Three different atoms in a one-dimensional trap

Atoms A, B and C of masses 6, 4 and 1 move on a continuous line, each in a harmonic trap with ħ = ω = 1. Pairs repel by gδ(x − x′), with g(AB) = 10, g(AC) = 2 and g(BC) = 2. E is the second level of even parity of the internal motion, without the centre of mass's ½.

Bounds are rounded outwards (lower ones down, upper ones up). Gaps come from the printed numbers.

In mass-scaled coordinates this is a plane oscillator, where a pair of reduced mass μ makes a δ line of strength γ = g√μ: 10√(12/5) = 15.492 for AB, 2√(6/7) = 1.8516 for AC and 2√(4/5) = 1.7889 for BC. Each ordering fills a wedge of angle φ, with cos²φ = (12/5) × (6/7)/6² = 2/35 (76.17°) for BAC, cos²φ = (12/5) × (4/5)/4² = 3/25 (69.73°) for ABC and cos²φ = (6/7) × (4/5)/1² = 24/35 (34.10°) for ACB. Free levels are 1, 3, 3, 3, 5, 5, 5, 5, …, and hard cores on all three pairs give 1 + 180°/69.73° in ABC, so 3 ≤ E ≤ 3.582.

In the free states with (2, 0), (1, 1) and (0, 2) quanta along and across AB, √π V = 15.492 × [[1, 0, 0], [0, 0, 0], [0, 0, 1/2]] + 1.8516 × [[0.4478, −0.1360, 0.0808], [−0.1360, 0.1616, 0.3001], [0.0808, 0.3001, 0.8906]] + 1.7889 × [[0.4016, 0.1471, 0.1584], [0.1471, 0.3168, −0.3768], [0.1584, −0.3768, 0.7816]] ≈ [[17.040, 0.011, 0.433], [0.011, 0.866, −0.118], [0.433, −0.118, 10.793]], with eigenvalues 0.865, 10.765 and 17.070, so first order estimates 3 + 0.865/√π = 3.488.

Weinstein weakens each line by letting it act on only n Hermite modes. With G their free resolvent, each negative eigenvalue of 1/γ + G(ε) is a level lifted above ε. Take ε = 3.1 and the mode exp(−x²/2), which leaves 2.6 for the motion across. On one line G = Γ(−1.05)/2Γ(−0.55) = −2.7452. Between lines √π G = Σⱼ C(2j, j) 4⁻ʲ cos²ʲφ/(2j + 1 − ε):
AB and AC: −1/2.1 − (1/35)/0.1 + (3/2450)/1.9 + (1/17150)/3.9 + 2.92×10⁻⁶/5.9 + …, so the whole series gives G = −0.4295
AB and BC: −1/2.1 − (3/50)/0.1 + (27/5000)/1.9 + 0.000540/3.9 + 5.67×10⁻⁵/5.9 + …, so G = −0.6055
AC and BC: −1/2.1 − (12/35)/0.1 + (216/1225)/1.9 + (864/8575)/3.9 + 0.0605/5.9 + …, so G = −2.1247.
On AB, AC and BC, 1/γ + G = [[0.0645 − 2.7452, −0.4295, −0.6055], [−0.4295, 0.5401 − 2.7452, −2.1247], [−0.6055, −2.1247, 0.5590 − 2.7452]], with eigenvalues −4.60, −2.41 and −0.065. Of four free levels under 3.1, one can stay, so E ≥ 3.1. At 3.15, [[−1.730, −0.369, −0.486], [−0.369, −1.254, −1.472], [−0.486, −1.472, −1.235]] lifts two of four, too few.

Rayleigh–Ritz with polynomials in each wedge's polar coordinates gives upper bounds. Gaps are relative to the shift from 3, about 0.264.
n | trial functions | lower | upper | gap | time
1 | hard cores | 3.10 | 3.59 | 186% | 70 ms
2 | 19 | 3.261 | 3.277 | 6.1% | 80 ms
4 | 61 | 3.26358 | 3.26381 | 0.087% | 0.10 s
8 | 127 | 3.263745 | 3.263784 | 0.015% | 0.17 s
16 | 271 | 3.2637739 | 3.2637838 | 0.0038% | 0.36 s
32 | 433 | 3.2637808 | 3.2637838 | 0.0011% | 0.91 s
So 3.2637808 ≤ E ≤ 3.2637838. Eight modes give 3.244 without AB (whose trial ⟨V⟩ is 0.004), 3.246 without AC (whose trial ⟨V⟩ is 0.014) and 3.129 without BC (whose trial ⟨V⟩ is 0.134).

The same methods enclose the other low levels of this symmetry.
level | free | bounds (lower at n = 8) | all cores hard
lowest | 1 | [2.9067, 2.9080] | 1 + 180°/76.17° ≈ 3.363 in BAC
third | 3 | [4.52145, 4.52210] | 3 + 180°/76.17° ≈ 5.363 in BAC
fourth | 3 | [4.8494, 4.8532] | 3 + 180°/69.73° ≈ 5.581 in ABC
fifth | 5 | [5.234766, 5.234853] | 1 + 360°/76.17° ≈ 5.726 in BAC
sixth | 5 | [5.503784, 5.503793] | 1 + 360°/69.73° ≈ 6.163 in ABC

Scaling all couplings:
g(AB), g(AC), g(BC) | lower at n = 16 | upper
1, 0.2, 0.2 | 3.0448073 | 3.0448074
5, 1, 1 | 3.1694981 | 3.1695000
20, 4, 4 | 3.373704 | 3.373731
100, 20, 20 | 3.533538 | 3.533554